Free fermions in disguise: an open chain of seven spins with multi-spin terms

Each site has a spin ½ with Pauli matrices X, Y, Z, and a string is a product of these. Enclose the lowest eigenvalue E₀ of
  (a) H = −X₁ − Z₁X₂ − Z₁Z₂X₃ − Z₃X₄ − Z₃Z₄X₅ − Z₅X₆ − Z₅Z₆X₇
  (b) H = −X₁ − 2Z₁X₂ − Z₁Z₂X₃ − 2Z₃X₄ − 2Z₃Z₄X₅ − Z₅X₆ − 2Z₅Z₆X₇
  (c) H = −3X₁ − Z₁X₂ − 2Z₁Z₂X₃ − Z₃X₄ − Z₃Z₄X₅ − 3Z₅X₆ − 3Z₅Z₆X₇
  (d) H = −2X₁ − 2Z₁X₂ − Z₁Z₂X₃ − 2Z₃X₄ − Z₃Z₄X₅ − Z₅X₆ − 2Z₅Z₆X₇

Bounds, including intermediate ones, are rounded outwards (lower ones down, upper ones up). Percentages come from the rounded numbers as printed.

(a) A sum Σ aP of mutually anticommuting strings squares to Σ a², so it is at least −√(Σ a²). Splitting the terms into such groups,
  −X₁ − Z₁X₂ − Z₁Z₂X₃ ≥ −√(1 + 1 + 1) = −√3
  −Z₃Z₄X₅ − Z₅X₆ − Z₅Z₆X₇ ≥ −√(1 + 1 + 1) = −√3
  −Z₃X₄ ≥ −1
and E₀ ≥ −1 − 2√3 ≥ −4.4642.

Among earlier terms, the j-th anticommutes with just those from number k on, where k = 1, 1, 3, 3, 5, 5 for j = 2 to 7. As k never falls, the anticommutation graph is a unit interval graph, with no claw and no chordless cycle beyond triangles. By the theorem of Fendley and of Elman, Chapman and Flammia, the levels are then all the sums Σ ±ε, where the 1/ε² are the roots of Q(u), the sum over commuting subsets of terms of Π(−u·coefficient²). Let Qⱼ be Q for the first j terms. A subset either omits the j-th term or omits its neighbours. From Q₀ = 1,
  Q₁ = Q₀ − uQ₀ = 1 − u
  Q₂ = Q₁ − uQ₀ = 1 − 2u
  Q₃ = Q₂ − uQ₀ = 1 − 3u
  Q₄ = Q₃ − uQ₂ = 1 − 4u + 2u²
  Q₅ = Q₄ − uQ₂ = 1 − 5u + 4u²
  Q₆ = Q₅ − uQ₄ = 1 − 6u + 8u² − 2u³
  Q₇ = Q₆ − uQ₄ = 1 − 7u + 12u² − 4u³
So x = ε² is a root of x³ − 7x² + 12x − 4 = (x − 2)(x² − 5x + 2):
  ε² = 2, so ε = √2
  ε² = 5/2 − √17/2, so 0.662 < ε < 0.663
  ε² = 5/2 + √17/2, so 2.135 < ε < 2.136

Hence E₀ ≥ −0.663 − √2 − 2.136 = −2799/1000 − √2 ≥ −4.214 and E₀ ≤ −4.211, with a gap of at least 1.324 to the next distinct level. Numerically (uncertified) E₀ ≈ −4.2121, so the first bound was 6.0% too low.

(b) Grouping the terms,
  −X₁ − 2Z₁X₂ − Z₁Z₂X₃ ≥ −√(1 + 4 + 1) = −√6
  −2Z₃Z₄X₅ − Z₅X₆ − 2Z₅Z₆X₇ ≥ −√(4 + 1 + 4) = −3
  −2Z₃X₄ ≥ −2
and E₀ ≥ −5 − √6 ≥ −7.4495.

From Q₀ = 1,
  Q₁ = Q₀ − uQ₀ = 1 − u
  Q₂ = Q₁ − 4uQ₀ = 1 − 5u
  Q₃ = Q₂ − uQ₀ = 1 − 6u
  Q₄ = Q₃ − 4uQ₂ = 1 − 10u + 20u²
  Q₅ = Q₄ − 4uQ₂ = 1 − 14u + 40u²
  Q₆ = Q₅ − uQ₄ = 1 − 15u + 50u² − 20u³
  Q₇ = Q₆ − 4uQ₄ = 1 − 19u + 90u² − 100u³
So x = ε² is a root of x³ − 19x² + 90x − 100 = (x − 5)(x² − 14x + 20):
  ε² = 5, so ε = √5
  ε² = 7 − √29, so 1.27 < ε < 1.271
  ε² = 7 + √29, so 3.519 < ε < 3.52

Hence E₀ ≥ −1.271 − √5 − 3.52 = −4791/1000 − √5 ≥ −7.028 and E₀ ≤ −7.025, with a gap of at least 2.54 to the next distinct level. Numerically E₀ ≈ −7.0261, so the first bound was 6.0% too low.

(c) Grouping the terms,
  −3X₁ − Z₁X₂ − 2Z₁Z₂X₃ ≥ −√(9 + 1 + 4) = −√14
  −Z₃Z₄X₅ − 3Z₅X₆ − 3Z₅Z₆X₇ ≥ −√(1 + 9 + 9) = −√19
  −Z₃X₄ ≥ −1
and E₀ ≥ −1 − √14 − √19 ≥ −9.1006.

From Q₀ = 1,
  Q₁ = Q₀ − 9uQ₀ = 1 − 9u
  Q₂ = Q₁ − uQ₀ = 1 − 10u
  Q₃ = Q₂ − 4uQ₀ = 1 − 14u
  Q₄ = Q₃ − uQ₂ = 1 − 15u + 10u²
  Q₅ = Q₄ − uQ₂ = 1 − 16u + 20u²
  Q₆ = Q₅ − 9uQ₄ = 1 − 25u + 155u² − 90u³
  Q₇ = Q₆ − 9uQ₄ = 1 − 34u + 290u² − 180u³
So x = ε² is a root of x³ − 34x² + 290x − 180:
  0.82 < ε < 0.83, where it goes from about −0.072 to 4.0
  3.67 < ε < 3.68, where it goes from about 1.4 to −4.6
  4.45 < ε < 4.46, where it goes from about −4.7 to 6.2

Hence E₀ ≥ −0.83 − 3.68 − 4.46 = −8.97 and E₀ ≤ −8.940, with a gap of at least 1.64 to the next distinct level. Numerically E₀ ≈ −8.9469, so the first bound was 1.7% too low.

(d) Grouping the terms,
  −2X₁ − 2Z₁X₂ − Z₁Z₂X₃ ≥ −√(4 + 4 + 1) = −3
  −Z₃Z₄X₅ − Z₅X₆ − 2Z₅Z₆X₇ ≥ −√(1 + 1 + 4) = −√6
  −2Z₃X₄ ≥ −2
and E₀ ≥ −5 − √6 ≥ −7.4495.

From Q₀ = 1,
  Q₁ = Q₀ − 4uQ₀ = 1 − 4u
  Q₂ = Q₁ − 4uQ₀ = 1 − 8u
  Q₃ = Q₂ − uQ₀ = 1 − 9u
  Q₄ = Q₃ − 4uQ₂ = 1 − 13u + 32u²
  Q₅ = Q₄ − uQ₂ = 1 − 14u + 40u²
  Q₆ = Q₅ − uQ₄ = 1 − 15u + 53u² − 32u³
  Q₇ = Q₆ − 4uQ₄ = 1 − 19u + 105u² − 160u³
So x = ε² is a root of x³ − 19x² + 105x − 160:
  1.58 < ε < 1.59, where it goes from about −0.73 to 0.17
  2.47 < ε < 2.48, where it goes from about 0.48 to −0.28
  3.21 < ε < 3.22, where it goes from about −1.4 to 0.75

Hence E₀ ≥ −1.59 − 2.48 − 3.22 = −7.29 and E₀ ≤ −7.260, with a gap of at least 3.16 to the next distinct level. Numerically E₀ ≈ −7.2809, so the first bound was 2.3% too low.